Proving the ground-state spin of a ligand-bridged ring of ions of spin 1, 1/2 and 1/2, with a hole as the crystal field varies

The cluster has seven orbitals and nine electrons, with model parameters in eV:
- ion A: orbitals d₁ and d₂ at ε = −5.4; U = 5, J = 0.8
- ligands L, M and P: orbital p at ε = 0; no interaction
- ions B and C: orbital d₁ at ε = −2; U = 5
Each atom has Σ εᵢnᵢ + U Σ nᵢ↑nᵢ↓, plus Kanamori's (U − 5J/2)nᵢnⱼ − 2J Sᵢ·Sⱼ + J(c†ᵢ↑c†ᵢ↓cⱼ↓cⱼ↑ + h.c.) for each pair of its orbitals. The hopping −t Σσ (c†ᵢσ cⱼσ + h.c.) has t = 1 for A(d₁)–L(p), B(d₁)–L(p), B(d₁)–M(p), C(d₁)–M(p), C(d₁)–P(p) and A(d₁)–P(p).

Let H(λ) be this Hamiltonian with λ eV added to the levels of A(d₁), B(d₁) and C(d₁). E(S) is the finite model's lowest energy with nine electrons and total spin S. Which spin is lowest at each point of 1 ≤ λ ≤ 3?

Lower bounds are rounded down, intervals where the spin is proved are rounded inwards, and those that contain a crossing outwards. Percentages come from the printed intervals.

Values on a grid prove nothing in between, but each E is a minimum of functions linear in λ, and so is concave. It therefore lies above the chord through any two lower bounds, between their points, and below the straight line ⟨H(λ)⟩ of any one trial state, whose slope is that state's occupation of the raised orbitals. The lower bounds below come from verified Cholesky factorizations (the numbers of multiplets are 490 for S = 1/2 and 224 for S = 3/2; 0.5 s in all), and the lines from the lowest state at each point, rounded upwards.

λ | E(1/2) ≥ | line above E(1/2) | E(3/2) ≥ | line above E(3/2) | other spins ≥
1 | −12.3146 | −15.254 + 2.9396λ | −12.4312 | −15.3718 + 2.9407λ | −10.2645
1.5 | −10.8706 | −15.1266 + 2.8374λ | −10.9856 | −15.2501 + 2.8431λ | −8.6727
1.67 | −10.5002 | −13.8881 + 2.0288λ | −10.5050 | −15.1996 + 2.8113λ | −8.1346
1.8 | −10.2389 | −13.8234 + 1.9915λ | −10.1411 | −15.158 + 2.7873λ | −7.7241
3 | −8.0350 | −13.1228 + 1.696λ | −6.9224 | −14.6698 + 2.5825λ | −3.9679

The lines above E(1/2) from λ = 1.8 and 3 meet at λ ≈ 2.3709, at a height of −9.1018. The nearest rival chord, under E(3/2), is at −8.6098 there and clears both ends too, so S = 1/2 on that whole interval. Between λ = 1.67 and 1.8, the chord under E(1/2) minus the line −15.1996 + 2.8113λ above E(3/2) goes from 0.004529 to −0.09964, which gives S = 3/2 from 1.67 up to 1.6756. Between λ = 1.8 and 1.67, the chord under E(3/2) minus the line −13.8234 + 1.9915λ above E(1/2) goes from 0.0976 to −0.007405, which gives S = 1/2 from 1.8 down to 1.680. The points were chosen one at a time, each near the middle of a long stretch that was still open. Using every interval's chords and the lines from its two ends, they decide this much:

point added | proved | share of the range left open
1 and 3 | S = 3/2 on (1, 1.14); S = 1/2 on (1.95, 3) | 41%
1.5 | S = 3/2 on (1, 1.62); S = 1/2 on (1.91, 3) | 15%
1.8 | S = 3/2 on (1, 1.656); S = 1/2 on (1.682, 3) | 1.3%
1.67 | S = 3/2 on (1, 1.6756); S = 1/2 on (1.6765, 3) | 0.045%

The quartet and the doublet cross somewhere in 1.6756 ≤ λ ≤ 1.6765. At λ = 1.67 their lines' slopes are 2.8113 and 2.0288, so raising λ favours the doublet.